Hydrogen in a spherical cavity with a harmonic potential and a Robin wall: Temple and Lehmann bounds

In atomic units, H = −½∇² − 1/r + 0.03125r² acts in the 3D continuum region r < 3, with ∂ψ/∂r = −½ψ at r = 3. Enclose E, the second level with ℓ = 3. Levels are counted within that sector.

Bounds, including intermediate ones, are rounded outwards (lower ones down, upper ones up). Gaps and percentages come from the printed numbers.

If E < ρ ≤ E₃, the third level, then (H − E)(H − ρ) ≥ 0. That gives Temple's E ≥ ⟨H⟩ − variance/(ρ − ⟨H⟩) whenever ⟨H⟩ < ρ. A polynomial with two nodes whose local energy Hψ/ψ is proved to exceed 7.58 shows that E₃ does too. Rounding down, take ρ = 7.5.

Put r = 3x and write the radial function as r³ f(x). On 0 < x < 1,
  Hf = [−16x f″ − 128f′ − (96 − 81x³)f]/(288x).
The measure is x⁸ dx, and f needs f′(1) = −(9/2)f(1). The first three basis functions are
  f₁ = 11 − 9x,  Hf₁ = (1/3)/x + 3 + (99/32)x² − (81/32)x³
  f₂ = 13x − 11x²,  Hf₂ = −(52/9)/x + 20/3 + (11/3)x + (117/32)x³ − (99/32)x⁴
  f₃ = 15x² − 13x³,  Hf₃ = −15 + (50/3)x + (13/3)x² + (135/32)x⁴ − (117/32)x⁵
i, j | ⟨fᵢ, fⱼ⟩ | ⟨fᵢ, Hfⱼ⟩ | ⟨Hfᵢ, Hfⱼ⟩
1, 1 | 499/495 | 16189/12480 | 82347427/46126080
1, 2 | 201/220 | 1896691/1572480 | ≈1.80347607
2, 2 | 719/858 | 105377/90720 | ≈1.99082604
1, 3 | 5/6 | 540833/480480 | ≈1.81695509
2, 3 | 281/364 | 659693/591360 | ≈2.14339920
3, 3 | 979/1365 | 367793/335104 | ≈2.42839637

The 2×2 secular equation ε² − 5.37853ε + 5.17245 ≈ 0 has roots 1.2542 and 4.1245 (rounded up), so E ≤ 4.1245. Lehmann's vector, which maximizes the Temple bound, is near
  f = 17f₁ − 19f₂ = 187 − 400x + 209x²,
  Hf = (1039/9)/x − 227/3 − (209/3)x + (1683/32)x² − (225/2)x³ + (1881/32)x⁴,
with ⟨H⟩ ≈ 4.1242 and variance 2.094. Subtracting 2.094/3.376 ≈ 0.6203 gives E ≥ 3.503.
The 3×3 secular equation ε³ − 13.68819ε² + 48.66264ε − 41.47176 ≈ 0 has roots 1.2541, 3.8544 and 8.5798 (rounded up), so E ≤ 3.8544. Lehmann's vector is near
  f = 26f₁ − 48f₂ + 21f₃ = 286 − 858x + 843x² − 273x³,
  Hf = 286/x − 557 + 174x + (2743/16)x² − (3861/16)x³ + (7587/32)x⁴ − (2457/32)x⁵,
with ⟨H⟩ ≈ 3.85605 and variance 0.06876. Subtracting 0.06876/3.644 ≈ 0.01887 gives E ≥ 3.8371.

More polynomials close the gap, which is given relative to Δ = E₃ − E ≈ 3.74:
functions | Ritz upper | Temple with Ritz's vector | Lehmann lower | gap/Δ | seconds
2 | 4.13 | 3.50 | 3.50 | 0.17 | 0.003
3 | 3.855 | 3.837 | 3.838 | 0.0045 | 0.003
4 | 3.8503 | 3.8346 | 3.8412 | 0.0024 | 0.004
5 | 3.847541 | 3.847458 | 3.847473 | 1.8e-5 | 0.007
7 | 3.84753209 | 3.84753167 | 3.84753183 | 7.0e-8 | 0.01

At ρ = 7.5, raising the lower bound from 3.838 to 3.84753183 closes 56% of the 3-function gap.

Local-energy bounds on the lowest level at four values of ℓ:
ℓ | lower | upper
0 | −0.4563 | −0.4562
1 | 0.1559 | 0.1560
2 | 0.6603 | 0.6604
3 | 1.2540 | 1.2541
So E lies above the lowest levels of ℓ = 0, 1, 2 and 3.